Energy bounds for the spin-½ Heisenberg chain with bonds from the substitution A → ABBB, B → AA

An infinite chain has spins Sₙ of length ½ (ħ = 1). A bond of type A adds 0.5 Sₙ·Sₙ₊₁ to H, and one of type B adds Sₙ·Sₙ₊₁. The letters are those of the infinite word that A → ABBB, B → AA generates. Bound the ground-state energy per site, e.

Bounds are rounded outwards (lower ones down, upper ones up). Gaps come from the printed bounds.

The word begins ABBBAAAAAAABBBABBBABBBAB. The letter counts transform by [[1, 2], [3, 0]], with leading eigenvalue 3, so A and B have frequencies 1/2 and 1/2. Counting longer words in the substituted ones gives theirs likewise. Share each term equally among the windows of three spins that hold it. H is the sum of the windows' operators, so e is at least the mean of their lowest levels.

bonds | frequency | operator | lowest level
AA | 1/3 | 0.25 S₁·S₂ + 0.25 S₂·S₃ | −0.25
AB | 1/6 | 0.25 S₁·S₂ + 0.5 S₂·S₃ | −(3 + 2√3)/16 ≈ −0.4040
BA | 1/6 | 0.5 S₁·S₂ + 0.25 S₂·S₃ | −(3 + 2√3)/16 ≈ −0.4040
BB | 1/3 | 0.5 S₁·S₂ + 0.5 S₂·S₃ | −0.5

So e ≥ −0.3847.

On four spins equal shares give −0.4071. Shares may depend on the word, if they still add up along the chain. These optimized and rounded ones do better:

bonds | frequency | operator | lowest level
AAA | 5/18 | 0.1 S₁·S₂ + 0.3 S₂·S₃ + 0.1 S₃·S₄ | −(5 + 2√7)/40 ≈ −0.25729
AAB | 1/18 | 0.1 S₁·S₂ + 0.4 S₂·S₃ + 0.3 S₃·S₄ | −0.4
ABB | 1/6 | 0.4 S₂·S₃ + 0.3 S₃·S₄ | −(7 + 2√13)/40 ≈ −0.35528
BAA | 1/18 | 0.3 S₁·S₂ + 0.4 S₂·S₃ + 0.1 S₃·S₄ | −0.4
BAB | 1/9 | 0.3 S₁·S₂ + 0.5 S₂·S₃ + 0.3 S₃·S₄ | −(11 + 2√31)/40 ≈ −0.55339
BBA | 1/6 | 0.3 S₁·S₂ + 0.4 S₂·S₃ | −(7 + 2√13)/40 ≈ −0.35528
BBB | 1/6 | 0.3 S₁·S₂ + 0.4 S₂·S₃ + 0.3 S₃·S₄ | −(5 + 2√7)/20 ≈ −0.51458

So e ≥ −0.3816.

On five spins equal shares give −0.3703. These optimized and rounded ones do better:

bonds | frequency | operator | lowest level
AAAA | 2/9 | 0.1 S₁·S₂ + 0.15 S₂·S₃ + 0.15 S₃·S₄ + 0.1 S₄·S₅ | −0.2346
AAAB | 1/18 | 0.1 S₁·S₂ + 0.2 S₂·S₃ + 0.1 S₃·S₄ + 0.05 S₄·S₅ | −0.2143
AABB | 1/18 | 0.05 S₁·S₂ + 0.1 S₂·S₃ + 0.1 S₃·S₄ + 0.05 S₄·S₅ | −(2 + √13)/40 ≈ −0.1401
ABBB | 1/6 | 0.2 S₁·S₂ + 0.6 S₂·S₃ + 0.45 S₃·S₄ + 0.25 S₄·S₅ | −0.7175
BAAA | 1/18 | 0.05 S₁·S₂ + 0.1 S₂·S₃ + 0.2 S₃·S₄ + 0.1 S₄·S₅ | −0.2143
BABB | 1/9 | 0.05 S₁·S₂ + 0.05 S₂·S₃ + 0.1 S₃·S₄ + 0.05 S₄·S₅ | −0.1230
BBAA | 1/18 | 0.05 S₁·S₂ + 0.1 S₂·S₃ + 0.1 S₃·S₄ + 0.05 S₄·S₅ | −(2 + √13)/40 ≈ −0.1401
BBAB | 1/9 | 0.05 S₁·S₂ + 0.1 S₂·S₃ + 0.05 S₃·S₄ + 0.05 S₄·S₅ | −0.1230
BBBA | 1/6 | 0.25 S₁·S₂ + 0.45 S₂·S₃ + 0.6 S₃·S₄ + 0.2 S₄·S₅ | −0.7175

So e ≥ −0.3581.

From above, cut the chain into blocks in symmetrized ground states, so that cut bonds average to zero. For example, open blocks have ground energies −0.375 for A, −0.750 for B, −0.808 for AAA, −1.161 for AAB, −1.286 for ABB, −1.526 for BAB and −1.616 for BBB. Optimized cuts give e ≤ −0.312 for blocks of up to 2 spins, −0.334 for 4, −0.338 for 6, −0.3411 for 8, −0.3428 for 10, −0.3434 for 12 and −0.3441 for 14. With up to six, the main blocks are BBB (67% of the spins) and AAAAA (33%). After 6 substitutions A and B become blocks of 862 and 596 spins that tile the chain with the frequencies of A and B. On them, matrix-product states of bond dimension 16 have energies of at most −290.95 and −214.78, so the mean energy over the mean length gives e ≤ −0.3468.

In the optimized lower bounds below, each window may pass to the next any operator on their common spins, which can beat the shares printed above. A gap is the distance to −0.3468, as a fraction of |e| ≈ 0.3468.

spins | words | equal shares | gap | optimized | gap | time
3 | 4 | −0.3847 | 11% | −0.3847 | 11% | 0.08 s
4 | 7 | −0.4071 | 17% | −0.380 | 9.6% | 0.2 s
5 | 9 | −0.3703 | 6.8% | −0.357 | 2.9% | 0.5 s
6 | 11 | −0.379 | 9.3% | −0.3567 | 2.9% | 0.9 s
7 | 13 | −0.364 | 5.0% | −0.3516 | 1.4% | 1 s
8 | 16 | −0.368 | 6.1% | −0.3512 | 1.3% | 8 s

Hence −0.3512 ≤ e ≤ −0.3468. The lower bound comes from the optimized windows of eight spins in this table, by a separate certificate that is not printed.